Ground-state phase diagram of the hard-core lattice gas on the honeycomb lattice

The infinite honeycomb lattice consists of the integer points (x, y) with x − y not divisible by 3, with metric R² = x² + xy + y². Each site has an occupation n = 0 or 1, and H = Σ V nᵢnⱼ − Σ μ nᵢ, counting each pair once, with couplings labelled by symmetry class. No two particles may form a pair of class 1, 2, 3, 4, 5 or 6.

class | R² | example | pairs per site
1 | 1 | (1,0) to (0,1) | 3/2
2 | 3 | (2,0) to (0,1) | 3
3 | 4 | (−1,0) to (1,0) | 3/2
4 | 7 | (−2,0) to (0,1) | 3
5 | 9 | (−2,0) to (1,0) | 3
6 | 12 | (−2,0) to (0,2) | 3
7 | 13 | (4,0) to (0,1) | 3
9 | 19 | (−2,0) to (1,2) | 3

Bound the ground-state energy per site, E₀, for all real V₇, V₉ and μ.

With spatial averages θ = ⟨n⟩ and P = ⟨nᵢnⱼ⟩, the energy per site is E = −μθ + 3V₇P₇ + 3V₉P₉. An inequality that holds in every state of a small cluster can be averaged over all the cluster's symmetry images. That makes it a linear constraint on these moments in any configuration, periodic or not. Below, a, b, c, … are the values on a cluster's sites, in order, and brackets give the classes of their pairs.

On the 4-site cluster a (2,−2), b (1,0), c (−3,1), d (0,2) [ab, ad, bd excluded; bc, cd in class 7; ac in 9], the integer N = a+b−c+d has ⟨N⟩ = 2θ and ⟨N²⟩ = 4θ − 4P₇ − 2P₉, so N(N−1) ≥ 0 gives L₁ = θ − 2P₇ − P₉ ≥ 0.
On the 8-site cluster a (2,−3), b (4,−3), c (−1,0), d (4,0), e (−1,1), f (3,1), g (0,2), k (1,2), add these lines, whose means follow the arrows:
  a + b → 2θ
  −(ae + bf) → −2P₇
  −(ad + ag + bc + bk) → −4P₉
  cf + de − (ak + bg) → 0, in a further class 10, with R² = 21
Over 27 allowed states the least sum is 0, so L₂ = θ − P₇ − 2P₉ ≥ 0.
On a (2,−2), b (3,−2), c (0,−1), d (1,−1), e (3,−1), f (−1,0), g (1,0), k (2,0), l (−1,1), m (0,1), o (2,1), p (0,2), r (1,2) [72 pairs excluded; ar, bl, bp, cr, ef, fo in 7], N = a+b+c+d+e+f+g+k+l+m+o+p+r has ⟨N⟩ = 13θ and ⟨N²⟩ = 13θ + 12P₇, so (N−1)(N−2) ≥ 0 gives L₃ = 1 − 13θ + 6P₇ ≥ 0.
On a (1,−1), b (3,−1), c (1,0), d (2,0), e (4,0), f (−1,1), g (0,1), k (2,1), l (3,1), m (0,2), o (1,2), p (−1,3), r (1,3), s (0,4), add:
  3(e + s) − (a + b + c + d + f + g + k + l + m + o + p + r) → −6θ
  −3(ae + cs + eg + fs) → −12P₇
  −3(bs + ep) → −6P₉
  ar + bp + fl − 3es → 0, in a further class 8, with R² = 16
Over 29 allowed states the least sum is −1, so L₄ = 1 − 6θ − 12P₇ − 6P₉ ≥ 0.
On a (2,−2), b (3,−2), c (0,−1), d (1,−1), e (3,−1), f (4,−1), g (−1,0), k (1,0), l (2,0), m (4,0), o (−1,1), p (0,1), r (2,1), s (3,1), t (0,2), u (1,2), v (−1,3), w (1,3), add:
  3(c + f) − 2(a + b + d + e + k + l + o + p + r + s + t + u + v + w) → −22θ
  2(as + au + bo + bt) − 3(cu + cv + ft + fw) → −4P₇
  5(gw + mv) + 2(av + bw) − 3(cs + fo) → 8P₉
  2(dw + ev + os) − 6cf → 0, in class 8
  3(cw + fv) + 2(aw + bv) − 5(cm + fg) → 0, in class 10
Over 54 allowed states the least sum is −2, so L₅ = 1 − 11θ − 2P₇ + 4P₉ ≥ 0.
On a (2,−2), b (3,−2), c (0,−1), d (1,−1), e (3,−1), f (4,−1), g (−1,0), k (1,0), l (2,0), m (4,0), o (−1,1), p (0,1), r (2,1), s (3,1), t (0,2), u (1,2), v (3,2), w (−1,3), β (1,3), γ (2,3), ζ (−1,4), η (0,4), add:
  o + w − (a + b + e + f + k + l + m + p + r + s + t + u + v + γ) → −12θ
  as + au + bt + eγ + ft + kγ + mp + pv − (cw + oη) → 6P₇
  −(aw + dζ + fo + gβ + mw + oγ) → −6P₉
  bv + cf + mη − (dβ + ew + os) → 0, in class 8
  av + bγ + cm + fg + fη + mζ − (bw + cβ + dη + fw + mo + ov) → 0, in class 10
  aγ − cη → 0, in a further class 11, with R² = 25
Over 118 allowed states the least sum is −1, so L₆ = 1 − 12θ + 6P₇ − 6P₉ ≥ 0.
On the sites of L₆, add:
  2(o + w) − (d + β) − 4(a + b + e + f + k + l + m + p + r + s + t + u + v + γ) → −54θ
  4(as + au + bt + eγ + ft + kγ + mp + pv) + 2(dm + eg + fβ + sζ) − 2(cw + oη) → 36P₇
  bβ + dv − 2(aw + fo + mw + oγ) − 3(dζ + gβ) → −12P₉
  4bv + 2(cf + mη) − 2(dβ + ew + gζ + os) → 0, in class 8
  4(av + bγ) + 2(cm + fg + fη + mζ) + aβ + dγ − 2(bw + cζ + fw + gη + mo + ov) − 3(cβ + dη) → 0, in class 10
  4aγ − 4cη → 0, in class 11
Over 118 allowed states the least sum is −4, so L₇ = 2 − 27θ + 18P₇ − 6P₉ ≥ 0.

These, with the obvious P₇ ≥ 0 and P₉ ≥ 0, enclose a polytope with 8 vertices. As E is linear, its least value at a vertex bounds E₀ from below.

vertex | k with Lₖ = 0 | θ | P₇ | P₉ | E
I | 1, 2 | 0 | 0 | 0 | 0
II | 3, 4, 5, 6, 7 | 1/11 | 1/33 | 1/66 | (2V₇ + V₉ − 2μ)/22
III | 1, 4, 5 | 1/12 | 1/24 | 0 | (3V₇ − 2μ)/24
IV | 1, 2, 4, 6 | 1/12 | 1/36 | 1/36 | (V₇ + V₉ − μ)/12
V | 3, 7 | 1/12 | 1/72 | 0 | (V₇ − 2μ)/24
VI | 2, 6, 7 | 1/15 | 0 | 1/30 | (3V₉ − 2μ)/30
VII | 7 | 2/27 | 0 | 0 | −2μ/27
VIII | 3, 5 | 2/23 | 1/46 | 0 | (3V₇ − 4μ)/46

Periodic structures realize these:
I: the empty lattice.
II: particles only where 4x − y ≡ 1, 17 mod 33 (22-site cell).
III: particles only where 2x + 7y ≡ 1, 14 mod 36 (24-site cell).
IV: particles only at (4,0), (0,1), with periods (3,3), (6,−6) (24-site cell).
V: particles only where 4x − y ≡ 1, 17 mod 36 (24-site cell).
VI: particles only where 7x − y ≡ 1, 20 mod 45 (30-site cell).
VII: particles only at (5,0), (0,1), (0,5), (4,5), with periods (9,0), (0,9) (54-site 3√3×3√3 cell).

No structure was found for VIII, so the bounds do not meet everywhere. At μ = 1, V₇ = 0, V₉ = 1, for example, VIII and III give −2/23 ≤ E₀ ≤ −1/12, a gap of 3.1% of the range of the realized vertices' energies, −1/12 to 1/30. A realized vertex is a ground state wherever no adjacent vertex (in brackets) is lower:
I: 3V₇ ≥ 2μ (III), V₇ + V₉ ≥ μ (IV), 3V₉ ≥ 2μ (VI), μ ≤ 0 (VII).
II: 9V₇ + 2μ ≥ 12V₉ (III), 5V₉ + μ ≥ V₇ (IV), 2μ ≥ 13V₇ + 12V₉ (V), 9V₉ + 4μ ≥ 15V₇ (VI), 2μ ≥ 13V₇ + 23V₉ (VIII).
III: 2μ ≥ 3V₇ (I), 12V₉ ≥ 9V₇ + 2μ (II), 2V₉ ≥ V₇ (IV), 33V₇ + 2μ ≤ 0 (VIII).
IV: μ ≥ V₇ + V₉ (I), V₇ ≥ 5V₉ + μ (II), V₇ ≥ 2V₉ (III), V₉ + μ ≥ 5V₇ (VI).
V: 13V₇ + 12V₉ ≥ 2μ (II), 2μ ≥ 9V₇ (VII), 13V₇ ≥ 2μ (VIII).
VI: 2μ ≥ 3V₉ (I), 15V₇ ≥ 9V₉ + 4μ (II), 5V₇ ≥ V₉ + μ (IV), 27V₉ + 2μ ≤ 0 (VII).
VII: μ ≥ 0 (I), 9V₇ ≥ 2μ (V), 27V₉ + 2μ ≥ 0 (VI).

The last table starts from the box in which each moment has its own range, and admits the Lₖ by cluster size. It counts the region's vertices and those that a structure realizes. The searches whose results were kept took 0.4 s, with candidate clusters and inequalities already listed.

inequalities | vertices | realized | relative volume
none | 8 | 1 | 34800
up to 4 sites | 4 | 1 | 2900
up to 8 sites | 5 | 1 | 1930
up to 13 sites | 5 | 1 | 1.19
up to 14 sites | 7 | 3 | 1.14
up to 18 sites | 8 | 4 | 1.13
up to 22 sites | 8 | 7 | 1.00